Proving Temple's hypothesis for ¹Σg⁺, ³Σu⁺ and ¹Σu⁺ in Li₂⁴⁺ beside a charge −1 (line, R = 1.25 bohr)

Two electrons move in the continuum around fixed point charges: Li(1), X and Li(2) lie on a line in that order, with spacing R, where R = 1.25. In atomic units Ĥ = h₁ + h₂ + 1/r₁₂, with h = −∇²/2 − 3/r_Li(1) + 1/r_X − 3/r_Li(2). Energies omit the Coulomb energy among the centres, −2·3/1.25 + 9/2.5 = −1.2. The point group is D∞h, of whose rotations about the z axis only multiples of 45° are used to sort the states. In each of the sectors ¹Σg⁺ (totally symmetric), ³Σu⁺ (transforming like z) and ¹Σu⁺, the levels are E₀ ≤ E₁ ≤ …, with each multiplet counted once. How much repulsion must a bound on E₁ keep for Temple's inequality to bound E₀?

Bounds are rounded outwards (lower ones and ρ down, upper ones up). Gaps and widths come from the printed numbers, and the gaps are rounded up.

For a normalized ψ of K symmetrized correlated Gaussians, λ = ⟨Ĥ⟩ is an upper bound and r = (Ĥ − λ)ψ is the residual. If λ < ρ ≤ E₁, then (Ĥ − E₀)(Ĥ − ρ) ≥ 0, which gives Temple's E₀ ≥ λ − ‖r‖²/(ρ − λ). Even with half its kinetic energy, h is certified to stay above −11.5. So with T the electrons' kinetic energy and any s > 0, Ĥ + c ≥ (T + s)/2 for c = 23 + s/2. Dividing the product by Ĥ + c discounts the residual's short wavelengths, and gives the weighted bound E₀ ≥ λ − μ(ρ + c)/(ρ − λ) for a certified μ ≥ 2⟨r|(T + s)⁻¹|r⟩. Both norms are rounded up far enough to cover the rounding of λ.

The states of h below −0.74 are counted by the eigenvalues above 1 of its Birman–Schwinger kernel. Expanding that in 1950 Sturmians, with a bound on the rest, shows that eigenvalue number 24 is at most 0.96, so there are only 23: 5×σg + 4×σu + 3×πu + 2×πg + δg + δu. Gaussian orbitals |i⟩ approximate those, and 2×σu + πu + 2×σg + πg more, marked °, allow for correlation. Bounds on their residuals prove h ≥ Σ eᵢ|i⟩⟨i| − 0.74(1 − P), where P projects on all 31. These are the main ones used below, with their radius about the centre of |charge|, their mean inverse distance from each kind of centre (which shows where they sit) and their e:

orbital | √⟨r²⟩ | ⟨1/r_Li(1)⟩ | ⟨1/r_X⟩ | e
1σg | 1.38 | 1.69 | 0.80 | −4.920
1σu | 1.39 | 1.71 | 0.78 | −4.888
2σg | 1.79 | 0.65 | 0.76 | −1.786
3σg | 2.7 | 0.53 | 0.51 | −1.544
2σu | 2.8 | 0.53 | 0.42 | −1.512
4σg | 3.8 | 0.36 | 0.38 | −0.941
5σu° | 2.2 | 0.98 | 0.76 | −0.295
6σg° | 2.2 | 1.59 | 0.68 | −0.088
6σu° | 2.6 | 1.58 | 0.61 | 0.134

Without repulsion a configuration has its bare energy, the sum of its e. A state with an electron outside P is only known to lie above −4.920 − 0.74 = −5.660, a ceiling on every bound from these orbitals. Bazley's projection restores part of the repulsion: by Cauchy–Schwarz, 1/r₁₂ is at least the operator that is (Q r₁₂ Q)⁻¹ on a set Q of configurations and 0 elsewhere, so that replacement lowers every level. A bound is set either by an eigenvalue of the matrix inside Q or by something left outside. Q starts from the lowest two configurations. Each later step adds the lowest one outside if that holds the bound down, and otherwise the one that gains most at that step. The first few give a certificate: with their bare energies D on a diagonal and a rounded matrix M ≥ Q r₁₂ Q, completing squares in D + M⁻¹ − x leaves as many negative ones as there are eigenvalues below x. That is done with the exact M⁻¹ and shown rounded, without terms under 0.0005, and rounding M and x can leave it a little below the table's row for the same configurations. The conclusions use each table's last row, and not these short certificates. Each table also shows how far below λ the two bounds on E₀ fall with that ρ, rounded up.

¹Σg⁺ has 7·8/2 (σg⊗σg) + 6·7/2 (σu⊗σu) + 4·5/2 (πu⊗πu) + 3·4/2 (πg⊗πg) + 1·2/2 (δg⊗δg) + 1·2/2 (δu⊗δu) = 67 configurations. With K = 128 (11 s), λ = −9.4115468, ‖r‖² = 0.400, s = 5, c = 25.5 and μ = 8.39×10⁻⁷.

added to Q | its bare energy | ρ set by | ρ | ρ − λ | Temple gap | weighted gap
nothing |  | (1σu)² | −9.776 | −0.3644532 | no bound | no bound
(1σg)² | −4.920 − 4.920 = −9.840 | Q's matrix | −9.239 | 0.1725468 | 2.32 | 0.0000791
(1σu)² | −4.888 − 4.888 = −9.776 | Q's matrix | −8.442 | 0.9695468 | 0.413 | 0.0000148
1σg 2σg | −4.920 − 1.786 = −6.706 | Q's matrix | −8.424 | 0.9875468 | 0.406 | 0.0000146
1σg 6σg° | −4.920 − 0.088 = −5.008 | Q's matrix | −8.410 | 1.0015468 | 0.400 | 0.0000144
1σu 6σu° | −4.888 + 0.134 = −4.754 | Q's matrix | −8.389 | 1.0225468 | 0.392 | 0.0000141
1σu 2σu | −4.888 − 1.512 = −6.400 | Q's matrix | −8.371 | 1.0405468 | 0.385 | 0.0000139
all 67 |  | Q's matrix | −8.245 | 1.1665468 | 0.343 | 0.0000125

In this order it takes one configuration to lift ρ above λ. For the first three, with x = −8.426:

rows of M | rows of M⁻¹, to four decimals | diagonal of D + M⁻¹ − x
1.664  −0.935  −0.018 | 0.8830  0.5008  0.0559 | −0.5310
−0.935  1.671  −0.202 | 0.5008  0.8896  0.0901 | −0.4604
−0.018  −0.202  2.094 | 0.0559  0.0901  0.4867 | 2.2067

The quadratic form is about 2.207(v₃ + 0.025v₁ + 0.041v₂)² − 0.532(v₁ − 0.936v₂)² + 0.0027v₂². Outside Q nothing is below 1σg 3σg at −6.464, so E₁ ≥ −8.426, against the table's −8.424.

³Σu⁺ has 7·6 (σg⊗σu) + 4·3 (πu⊗πg) + 1·1 (δg⊗δu) = 55 configurations. With K = 128 (12 s), λ = −9.41060119, ‖r‖² = 0.389, s = 5, c = 25.5 and μ = 6.87×10⁻⁷.

added to Q | its bare energy | ρ set by | ρ | ρ − λ | Temple gap | weighted gap
nothing |  | 1σu 2σg | −6.674 | 2.73660119 | 0.143 | 0.00000473
1σg 1σu | −4.920 − 4.888 = −9.808 | 1σu 2σg | −6.674 | 2.73660119 | 0.143 | 0.00000473
1σu 2σg | −4.888 − 1.786 = −6.674 | 1σg 2σu | −6.432 | 2.97860119 | 0.131 | 0.00000440
1σg 2σu | −4.920 − 1.512 = −6.432 | 1σu 3σg | −6.432 | 2.97860119 | 0.131 | 0.00000440
1σu 3σg | −4.888 − 1.544 = −6.432 | Q's matrix | −6.222 | 3.18860119 | 0.122 | 0.00000416
1σu 4σg | −4.888 − 0.941 = −5.829 | Q's matrix | −6.218 | 3.19260119 | 0.122 | 0.00000415
1σg 5σu° | −4.920 − 0.295 = −5.215 | Q's matrix | −6.215 | 3.19560119 | 0.122 | 0.00000415
all 55 |  | Q's matrix | −6.203 | 3.20760119 | 0.122 | 0.00000414

Dropping the repulsion already gives ρ > λ. For the first three, with x = −6.212:

rows of M | rows of M⁻¹, to four decimals | diagonal of D + M⁻¹ − x
2.61  −0.13  −0.17 | 0.3860  0.0250  0.0240 | −3.2100
−0.13  2.15  −0.15 | 0.0250  0.4684  0.0258 | 0.0064
−0.17  −0.15  2.89 | 0.0240  0.0258  0.3488 | 0.1288

The quadratic form is about −3.210(v₁ − 0.008v₂ − 0.007v₃)² + 0.129(v₃ + 0.201v₂)² + 0.0014v₂². Outside Q nothing is below 1σu 3σg at −6.432, so E₁ ≥ −6.432.

¹Σu⁺ has 7·6 (σg⊗σu) + 4·3 (πu⊗πg) + 1·1 (δg⊗δu) = 55 configurations. With K = 128 (9.8 s), λ = −8.0949118, ‖r‖² = 0.383, s = 5, c = 25.5 and μ = 2.10×10⁻⁶.

added to Q | its bare energy | ρ set by | ρ | ρ − λ | Temple gap | weighted gap
nothing |  | 1σu 2σg | −6.674 | 1.4209118 | 0.270 | 0.0000279
1σg 1σu | −4.920 − 4.888 = −9.808 | 1σu 2σg | −6.674 | 1.4209118 | 0.270 | 0.0000279
1σu 2σg | −4.888 − 1.786 = −6.674 | 1σg 2σu | −6.432 | 1.6629118 | 0.231 | 0.0000241
1σg 2σu | −4.920 − 1.512 = −6.432 | 1σu 3σg | −6.432 | 1.6629118 | 0.231 | 0.0000241
1σu 3σg | −4.888 − 1.544 = −6.432 | Q's matrix | −6.210 | 1.8849118 | 0.204 | 0.0000215
1σg 5σu° | −4.920 − 0.295 = −5.215 | Q's matrix | −6.206 | 1.8889118 | 0.203 | 0.0000215
1σu 4σg | −4.888 − 0.941 = −5.829 | Q's matrix | −6.202 | 1.8929118 | 0.203 | 0.0000215
all 55 |  | Q's matrix | −6.191 | 1.9039118 | 0.202 | 0.0000213

Dropping the repulsion already gives ρ > λ. For the first three, with x = −6.19:

rows of M | rows of M⁻¹, to four decimals | diagonal of D + M⁻¹ − x
0.733  −0.157  −0.131 | 1.4003  0.1099  0.0697 | −2.2177
−0.157  2.091  −0.142 | 0.1099  0.4885  0.0293 | 0.0045
−0.131  −0.142  2.854 | 0.0697  0.0293  0.3550 | 0.1130

The quadratic form is about −2.218(v₁ − 0.050v₂ − 0.031v₃)² + 0.115(v₃ + 0.285v₂)² + 0.0006v₂². Outside Q nothing is below 1σu 3σg at −6.432, so E₁ ≥ −6.432.

Below, E₀ is enclosed by λ and the smallest gap. Separate Ritz calculations bound E₁ from above. The width of E₀'s enclosure is given relative to the ionization energy (the ion's ground energy, from a separate trial function, less this level's upper bound: −4.919 + 9.411 = 4.492 for ¹Σg⁺, −4.919 + 9.410 = 4.491 for ³Σu⁺, −4.919 + 8.094 = 3.175 for ¹Σu⁺).

sector | leading configurations of E₀ → E₁ (uncertified) | E₀ | width | E₁ | E₁ − E₀
¹Σg⁺ | (1σg)² (52%) → (1σu)² (51%) | [−9.4115593, −9.4115468] | 0.00028% | [−8.245, −8.093] | [1.166, 1.319]
³Σu⁺ | 1σg 1σu (over 99%) → 1σu 2σg (56%) | [−9.41060533, −9.41060119] | 0.000092% | [−6.203, −6.197] | [3.207, 3.214]
¹Σu⁺ | 1σg 1σu (96%) → 1σg 2σu (37%) | [−8.0949331, −8.0949118] | 0.00067% | [−6.191, −6.184] | [1.903, 1.911]

The second Ritz value of ψ's Gaussians, −8.087 in ¹Σg⁺, −6.163 in ³Σu⁺ and −6.010 in ¹Σu⁺, is above E₁ and would be a false ρ. The lowest triplet is ³Σu⁺, as the same methods give ³Πu ≥ −6.244, ³Σg⁺ ≥ −6.224, ³Πg ≥ −6.215 and at least −5.660 in every other sector.